The magnetization curve of the spin-(½, 1, ½) Heisenberg period-three chain

Each cell n ∈ ℤ has spins aₙ, bₙ and cₙ of lengths ½, 1 and ½ (ħ = 1), and

H = H₀ − h Sᶻ_total, with H₀ = Σₙ [aₙ·bₙ + 0.5 bₙ·cₙ + 2 cₙ·aₙ₊₁].

Bound M, the ground state's Sᶻ per cell, for h ≥ 0.

Bounds on energies, M and h are rounded outwards (lower ones down, upper ones up). Widths come from the printed bounds.

Let e(h) be the ground-state energy per cell. At h = 2.75, the translates of

K = a₂·b₂ + 0.5 b₂·c₂ + 0.75 c₁·a₂ + 1.25 c₂·a₃ − 1.75 aᶻ₂ − aᶻ₃ − 2.75 bᶻ₂ − 0.75 cᶻ₁ − 2 cᶻ₂

add up to H. The lowest sectors of K begin at −3.202 for total Sᶻ = 0 (14 states), −4.44234 for 1 (11), −4.416 for 2 (5) and −4.25 for 3 (1). So e(2.75) ≥ −4.4424.

Below, L ≤ e comes in the same way from clusters of up to eight spins, with the best added operator that cancels between translates. These are separate certificates, which are not printed, and L(2.75) = −4.43622 improves on the bound from K. A matrix-product state with ⟨H₀⟩ ≤ ε and magnetization m (both rounded safely) gives e ≤ U = ε − hm, rounded up. Reversing all spins shows that M ≥ 0 for h > 0. A ground state at h is a trial state at h′, so (h′ − h)M ≤ U(h) − L(h′), and the best h′ on each side gives the last column. A cluster certificate proves M = 2 for h > 3.044.

h | ε | m | U | L | proved M
0 | −2.0329 | 0 | −2.0329 | −2.044 | within ±0.17
0.25 | −1.9773 | 0.3265 | −2.0589 | −2.074 | 0.05 to 0.61
0.5 | −1.8158 | 0.7627 | −2.1971 | −2.21 | 0.49 to 0.96
0.75 | −1.68602 | 1 | −2.43602 | −2.43628 | 0.904 to 1.001
1 | −1.68602 | 1 | −2.68602 | −2.68625 | 0.9989 to 1.0002
1.25 | −1.68602 | 1 | −2.93602 | −2.93622 | 0.99948 to 1.00014
1.5 | −1.68602 | 1 | −3.18602 | −3.18622 | 0.99965 to 1.00016
1.75 | −1.68602 | 1 | −3.43602 | −3.43622 | 0.99974 to 1.00020
2 | −1.68602 | 1 | −3.68602 | −3.68622 | 0.99979 to 1.00027
2.25 | −1.68602 | 1 | −3.93602 | −3.93622 | 0.99982 to 1.00040
2.5 | −1.68602 | 1 | −4.18602 | −4.18622 | 0.99985 to 1.00080
2.75 | −1.68602 | 1 | −4.43602 | −4.43622 | 0.99 to 1.33
3 | 0.2849 | 1.6813 | −4.759 | −4.7664 | 1.29 to 1.97
3.25 | 1.25 | 2 | −5.25 | −5.25 | 2

The trial energy −1.68602 − h exceeds L(0.75) by at most 0.00026 and L(2.75) by at most 0.0002, so 1 − 0.00026/(h − 0.75) ≤ M ≤ 1 + 0.0002/(2.75 − h) in between. For 1.25 ≤ h ≤ 2.25, this keeps M within 0.99948 to 1.00040, where 1 is 1/2 of saturation. The trial state at h = 0.75 has, averaged over n, ⟨aᶻₙ⟩ = −0.121, ⟨bᶻₙ⟩ = 0.935, ⟨cᶻₙ⟩ = 0.186, ⟨aₙ·bₙ⟩ = −0.422, ⟨bₙ·cₙ⟩ = 0.105 and ⟨cₙ·aₙ₊₁⟩ = −0.658.

At h = 1.75, the rows 0.75 and 2.75 give (−2.43628 + 3.43602)/1 ≤ M ≤ (−3.43602 + 4.43622)/1. That interval depends on the cluster (a run of sites in the order a₁, b₁, c₁, a₂, …) as follows.

best of up to three clusters of each length, by the sum of both L | L(0.75) | L(2.75) | M(1.75) | width, as a part of saturation | time
b₁…b₂ | −2.445 | −4.519 | 0.991 to 1.083 | 4.6% | 0.1 s
a₁…b₂ | −2.4445 | −4.445 | 0.991 to 1.009 | 0.90% | 0.2 s
b₁…a₃ | −2.4394 | −4.4394 | 0.9966 to 1.0034 | 0.34% | 0.4 s
c₁…c₃ | −2.43679 | −4.43655 | 0.9992 to 1.0006 | 0.070% | 0.8 s
first table (up to 8 spins) | −2.43628 | −4.43622 | 0.99974 to 1.00020 | 0.023% | 5 s

The rounded table can't prove an exactly flat plateau, but it limits how wide one can be. A state of magnetization M has ⟨H₀⟩ ≥ L + hM for every row of the first table. To be a ground state it must lie at or below every trial energy, which is possible only between the fields listed here for chosen values of M.

M | ⟨H₀⟩ ≥ | lowest h | highest h
0 | −2.044 | 0 | (−1.9773 + 2.044)/0.3265 ≤ 0.21
1 | −1.68622 | (−1.68622 + 1.8158)/(1 − 0.7627) ≥ 0.54 | (0.2849 + 1.68622)/(1.6813 − 1) ≤ 2.90